A sum of squares for the transverse-field Ising model on two tetrahedra that share an edge

Each site has a spin ½ with Pauli matrices X, Y, Z, and a string is a product of these. Enclose the lowest eigenvalue E₀ of
  (a) H = Z₁Z₂ + Z₁Z₃ + Z₁Z₄ + Z₂Z₃ + Z₂Z₄ + Z₃Z₄ + Z₃Z₅ + Z₃Z₆ + Z₄Z₅ + Z₄Z₆ + Z₅Z₆ − 2X₁ − 2X₂ − 2X₃ − 2X₄ − 2X₅ − 2X₆
  (b) H = −2Z₁Z₂ − 3Z₁Z₃ − 2Z₁Z₄ − 3Z₂Z₃ − 2Z₂Z₄ − 3Z₃Z₄ − 2Z₃Z₅ − 2Z₃Z₆ − 3Z₄Z₅ − 3Z₄Z₆ − 2Z₅Z₆ − 2X₁ − 2X₂ − 5X₃ − 5X₄ − 2X₅ − 2X₆

Bounds are rounded outwards (lower ones down, upper ones up). Unless stated otherwise, percentages come from the rounded numbers as printed.

(a) Giving each term its own lowest eigenvalue, E₀ ≥ −23. The aim is to write the energy as a constant plus squares A†A, whose means cannot be negative. H is unchanged by the site permutations (1 5 2 6), (1 2) and (3 4). Average the ground state over the group that these generate, and write ≃ between operators that then have equal means. Then H ≃ 2Z₁Z₂ + 8Z₁Z₃ + Z₃Z₄ − 8X₁ − 4X₃. In A†A, two strings with real coefficients leave a cross term only if they commute, and a relative factor i reverses that. Take
  A₁ = 3Z₃ + 2Z₄ + 9Z₅ + 2Z₆ − iY₃ − 8iY₅
    A₁†A₁ = 163 + 12Z₃Z₄ + 54Z₃Z₅ + 12Z₃Z₆ − 6X₃ + 36Z₄Z₅ + 8Z₄Z₆ + 36Z₅Z₆ − 144X₅ + 16Y₃Y₅ ≃ 163 + 12Z₃Z₄ + 110Z₁Z₃ − 6X₃ + 36Z₁Z₂ − 144X₁ + 16Y₁Y₃
  A₂ = 2Z₁ + 3Z₂ + Z₃ + 9Z₄ − Z₅ + Z₆ − 8iY₄ + 2iY₅
    A₂†A₂ = 165 + 12Z₁Z₂ + 4Z₁Z₃ + 36Z₁Z₄ − 4Z₁Z₅ + 4Z₁Z₆ + 6Z₂Z₃ + 54Z₂Z₄ − 6Z₂Z₅ + 6Z₂Z₆ + 18Z₃Z₄ − 2Z₃Z₅ + 2Z₃Z₆ − 18Z₄Z₅ + 18Z₄Z₆ − 144X₄ − 2Z₅Z₆ − 4X₅ − 32Y₄Y₅ ≃ 165 + 10Z₁Z₂ + 100Z₁Z₃ + 18Z₃Z₄ − 144X₃ − 4X₁ − 32Y₁Y₃
Let W = 2A₁†A₁ + A₂†A₂, and compare it with the energy term by term:
operator | coefficient in W | in 40H
Z₁Z₂ | 2·36 + 10 = 82 | 80
Z₁Z₃ | 2·110 + 100 = 320 | 320
Z₃Z₄ | 2·12 + 18 = 42 | 40
X₁ | 2·(−144) − 4 = −292 | −320
X₃ | 2·(−6) − 144 = −156 | −160
Y₁Y₃ | 2·16 − 32 = 0 | 0
1 | 2·163 + 165 = 491 | 0
So 40H ≃ W − 491 − 2Z₁Z₂ − 2Z₃Z₄ − 28X₁ − 4X₃. As ⟨W⟩ ≥ 0 and no string's mean exceeds 1 in size, E₀ ≥ (−491 − 2 − 2 − 28 − 4)/40 = −13.175.

For an upper bound, take these blocks side by side (unnormalized, with Z = 1 on ↑):
  3|↑↑↑⟩ + 4|↑↑↓⟩ + 5|↑↓↑⟩ + 4|↑↓↓⟩ + 4|↓↑↑⟩ + 5|↓↑↓⟩ + 4|↓↓↑⟩ + 3|↓↓↓⟩ on sites 1, 4 and 5, with ⟨X₁⟩ = ⟨X₅⟩ = 32/33, ⟨Z₁⟩ = ⟨Z₄⟩ = ⟨Z₅⟩ = 0, ⟨X₄⟩ = 31/33, ⟨Z₁Z₄⟩ = ⟨Z₄Z₅⟩ = −8/33
  3|↑↑↑⟩ + 4|↑↑↓⟩ + 5|↑↓↑⟩ + 4|↑↓↓⟩ + 4|↓↑↑⟩ + 5|↓↑↓⟩ + 4|↓↓↑⟩ + 3|↓↓↓⟩ on sites 2, 3 and 6, with ⟨X₂⟩ = ⟨X₆⟩ = 32/33, ⟨Z₂⟩ = ⟨Z₃⟩ = ⟨Z₆⟩ = 0, ⟨X₃⟩ = 31/33, ⟨Z₂Z₃⟩ = ⟨Z₃Z₆⟩ = −8/33
A term's mean is the product of its parts' means in the blocks. This gives ⟨H⟩ = −8/33 − 8/33 − 8/33 − 8/33 − 2·(32/33) − 2·(32/33) − 2·(31/33) − 2·(31/33) − 2·(32/33) − 2·(32/33) = −412/33 ≤ −12.4848.

Hence −13.175 ≤ E₀ ≤ −12.4848, a gap of 5.5% of the trial energy's depth below the spectrum's mean (at 0). Numerically (uncertified) E₀ ≈ −12.9309, so the upper bound has 65% of the slack. Of the unrounded lower bound's slack in the ground state, in shares rounded to add up, the squares in turn hold 11%, 29%, and the leftover terms 60%.

(b) Term by term, E₀ ≥ −45. H is unchanged by the site permutations (1 5 2 6)(3 4) and (1 2). Average the ground state over the group that these generate, and write ≃ between operators that then have equal means. Then H ≃ −4Z₁Z₂ − 12Z₁Z₃ − 8Z₁Z₄ − 3Z₃Z₄ − 8X₁ − 10X₃. Take
  A₁ = 6 − 2Z₁Z₂ − 4Z₁Z₄ − X₂ + 2iY₁Z₄ + iZ₃Y₄ + iY₄Z₅
    A₁†A₁ = 63 − 24Z₁Z₂ − 48Z₁Z₄ − 12X₂ + 16Z₂Z₄ − 8X₁Z₂Z₄ + 8Z₁X₂Z₄ − 16X₁ − 8Z₁Z₃X₄ − 8Z₁X₄Z₅ + 2Z₃Z₅ ≃ 63 − 24Z₁Z₂ − 30Z₁Z₄ − 28X₁ − 8Z₁Z₃X₄ − 8Z₁X₃Z₅
  A₂ = 8 − 3Z₃Z₄ − 3Z₄Z₆ − 7X₄ − 2iZ₁Y₄ − 2iZ₂Y₄ − iZ₄Y₅
    A₂†A₂ = 140 − 48Z₃Z₄ − 48Z₄Z₆ − 112X₄ + 18Z₃Z₆ + 12Z₁Z₃X₄ + 12Z₂Z₃X₄ + 12Z₁X₄Z₆ + 12Z₂X₄Z₆ − 28Z₁Z₄ − 28Z₂Z₄ + 14Y₄Y₅ + 8Z₁Z₂ ≃ 140 − 48Z₃Z₄ − 48Z₁Z₃ − 112X₃ − 38Z₁Z₄ + 24Z₁Z₃X₄ + 24Z₁X₃Z₅ + 14Y₁Y₃ + 8Z₁Z₂
  A₃ = 3Z₄ − 3Z₅ − iY₄ + iY₅
    A₃†A₃ = 20 − 18Z₄Z₅ − 6X₄ − 6X₅ − 2Y₄Y₅ ≃ 20 − 18Z₁Z₃ − 6X₃ − 6X₁ − 2Y₁Y₃
Let W = 3A₁†A₁ + A₂†A₂ + 8A₃†A₃:
operator | in W | in 16H
Z₁Z₂ | 3·(−24) + 8 = −64 | −64
Z₁Z₃ | −48 + 8·(−18) = −192 | −192
Z₁Z₄ | 3·(−30) − 38 = −128 | −128
Z₃Z₄ | −48 | −48
X₁ | 3·(−28) + 8·(−6) = −132 | −128
X₃ | −112 + 8·(−6) = −160 | −160
Z₁Z₃X₄ | 3·(−8) + 24 = 0 | 0
Z₁X₃Z₅ | 3·(−8) + 24 = 0 | 0
Y₁Y₃ | 14 + 8·(−2) = −2 | 0
1 | 3·63 + 140 + 8·20 = 489 | 0
So 16H ≃ W − 489 + 4X₁ + 2Y₁Y₃. Thus E₀ ≥ (−489 − 4 − 2)/16 = −495/16 = −30.9375.

For an upper bound, take these blocks side by side:
  6|↑⟩ + |↓⟩ on site 1, with ⟨X₁⟩ = 12/37, ⟨Z₁⟩ = 35/37
  6|↑⟩ + |↓⟩ on site 2, with ⟨X₂⟩ = 12/37, ⟨Z₂⟩ = 35/37
  5|↑⟩ + |↓⟩ on site 3, with ⟨X₃⟩ = 5/13, ⟨Z₃⟩ = 12/13
  5|↑⟩ + |↓⟩ on site 4, with ⟨X₄⟩ = 5/13, ⟨Z₄⟩ = 12/13
  6|↑⟩ + |↓⟩ on site 5, with ⟨X₅⟩ = 12/37, ⟨Z₅⟩ = 35/37
  6|↑⟩ + |↓⟩ on site 6, with ⟨X₆⟩ = 12/37, ⟨Z₆⟩ = 35/37
This gives ⟨H⟩ = −2·(35/37)·(35/37) − 3·(35/37)·(12/13) − 2·(35/37)·(12/13) − 3·(35/37)·(12/13) − 2·(35/37)·(12/13) − 3·(12/13)·(12/13) − 2·(12/13)·(35/37) − 2·(12/13)·(35/37) − 3·(12/13)·(35/37) − 3·(12/13)·(35/37) − 2·(35/37)·(35/37) − 2·(12/37) − 2·(12/37) − 5·(5/13) − 5·(5/13) − 2·(12/37) − 2·(12/37) ≤ −30.0398.

Hence −30.9375 ≤ E₀ ≤ −30.0398, a gap of 3.0% of the trial energy's depth below the spectrum's mean (at 0). Numerically E₀ ≈ −30.1253, so the lower bound has 90% of the slack. The squares hold 21%, 21%, 3%, and the leftover terms 55%.